Bosons in a Landau level at ν = 100 with V₀, V₂, V₄ and V₆ repulsion: bounds in the thermodynamic limit

Bosons are restricted to a Landau level of the infinite plane, at filling ν = 100. Pairs of relative angular momentum m have the energies V₀ = 1, V₂ = 1, V₄ = 1 and V₆ = 1, and the others none. The magnetic length is 1. Bound e, the least energy per particle of a translation-invariant state.

Bounds are rounded outwards (lower ones down, upper ones up). Gaps come from the printed numbers.

Uncorrelated bosons have e₀ = 2ν Σ V_m = 800. A condensate with one vortex per cell has e = ν Σ_G u(G) over the reciprocal lattice, with u = Σ V_m L_m(G²) exp(−G²/2) = (4 − 12 G² + 11 G⁴ − 4 G⁶ + (2/3) G⁸ − (1/20) G¹⁰ + (1/720) G¹²) exp(−G²/2). Averaged over translations, these bound e from above. Each u is taken at the unrounded G, and r collects the further shells and the rounding.
Triangular, G ≈ 0, 2.69, 4.67, 5.39: 100·[4 + 6·0.345 + 6·0.315 + 6·0.0921 + r] ≤ 851.08, with r ≈ −0.0018.
Square, G ≈ 0, 2.51, 3.54, 5.01: 100·[4 + 4·0.239 + 4·0.146 + 4·0.202 + r] ≤ 675.57, with r ≈ 0.4077.
Rectangular of aspect 5 (the best of 32 further shapes), G ≈ 0, 1.12, 2.24, 3.36: 100·[4 + 2·(−0.0723) + 2·0.0931 + 2·0.178 + r] ≤ 550.81, with r ≈ 1.11044.

The pair projector on m has the Fourier transform 4π L_m(q²) exp(−q²/2), with Laguerre's L_m. A positive-definite interaction costs at least its Hartree energy less its self-energy, which for that projector is ν − (−1)^m per particle. Pairs with odd m don't occur, so their energies can be changed freely, and the others can be lowered. So use any pair energies w_m with w_m ≤ V_m for even m and P(x) = Σ w_m L_m(x) ≥ 0 for x = q² ≥ 0. Then e ≥ 99 Σ_even w_m + 101 Σ_odd w_m.
With w₀, …, w₃ = 1, 0, 0.99, −0.01, Σ w_m L_m(x) = 1.98 − 1.95 x + 0.96 x²/2! + 0.01 x³/3!. An exact root count shows P ≥ 0, with a local minimum of 0.013 at q ≈ 1.42. So e ≥ 99·1.99 + 101·(−0.01) ≥ 196.00.
With w₀, …, w₉ = 1, 0.35, 1, −0.056, 1, −0.719, 0.867, 0.423, 0, −0.022, Σ w_m L_m(x) = 3.843 − 10.552 x + 20.738 x²/2! − 27.051 x³/3! + 22.443 x⁴/4! − 10.594 x⁵/5! + 1.98 x⁶/6! + 0.369 x⁷/7! − 0.198 x⁸/8! + 0.022 x⁹/9!. An exact root count shows P ≥ 0, with local minima of 0.0011 at q ≈ 1.00, 0.00048 at q ≈ 1.90, 0.079 at q ≈ 3.23 and 41812 at q ≈ 6.23. So e ≥ 99·3.867 + 101·(−0.024) ≥ 380.40.

The table gives nearly the best such bound, with w_m to six places, as more m are used, so its rows are separate certificates that can beat the more coarsely rounded working above. It also describes the dual optimum (uncertified): the rings where P = 0, which carry all its structure factor, and its pairs per particle in each channel, which would be 200 without correlations.
m ≤ | e ≥ | gap | first rings, q | pairs, m = 0, 2, … | time
1 | 99.00 | 181% | – | 99.0 | 80 ms
3 | 198.01 | 142% | 1.42 | 198, 0 | 0.3 s
5 | 285.79 | 106% | 1.21, 2.39 | 264, 0, 22.2 | 0.3 s
7 | 361.95 | 76% | 1.05, 2.01, 3.38 | 341, 0, 0, 21.2 | 0.3 s
9 | 380.86 | 68% | 1.00, 1.90, 3.23 | 371, 0.02, 9.75, 0 | 0.3 s
13 | 381.69 | 68% | 1.00, 1.91, 3.24 | 367, 0, 9.70, 5.20 | 0.4 s
21 | 387.86 | 65% | 1.02, 1.93, 3.14 | 357, 0, 5.00, 25.6 | 0.6 s
33 | 388.68 | 65% | 1.02, 1.93, 3.12 | 357, 0, 4.22, 27.1 | 0.9 s
So 388.68 ≤ e ≤ 550.81, with the lower bound from the row m ≤ 33, whose own certificate isn't printed. Gaps are shares of e₀ − 550.81 = 249.19, and include the trial state's error.

Other fillings, with m ≤ 21:
ν | e ≥ | e ≤ | best state tried
2/3 | 1.40 | 3.68 | rectangular of aspect 5
3/2 | 4.22 | 8.27 | rectangular of aspect 5
3 | 9.51 | 16.53 | rectangular of aspect 5
6 | 20.41 | 33.05 | rectangular of aspect 5
20 | 74.75 | 110.17 | rectangular of aspect 5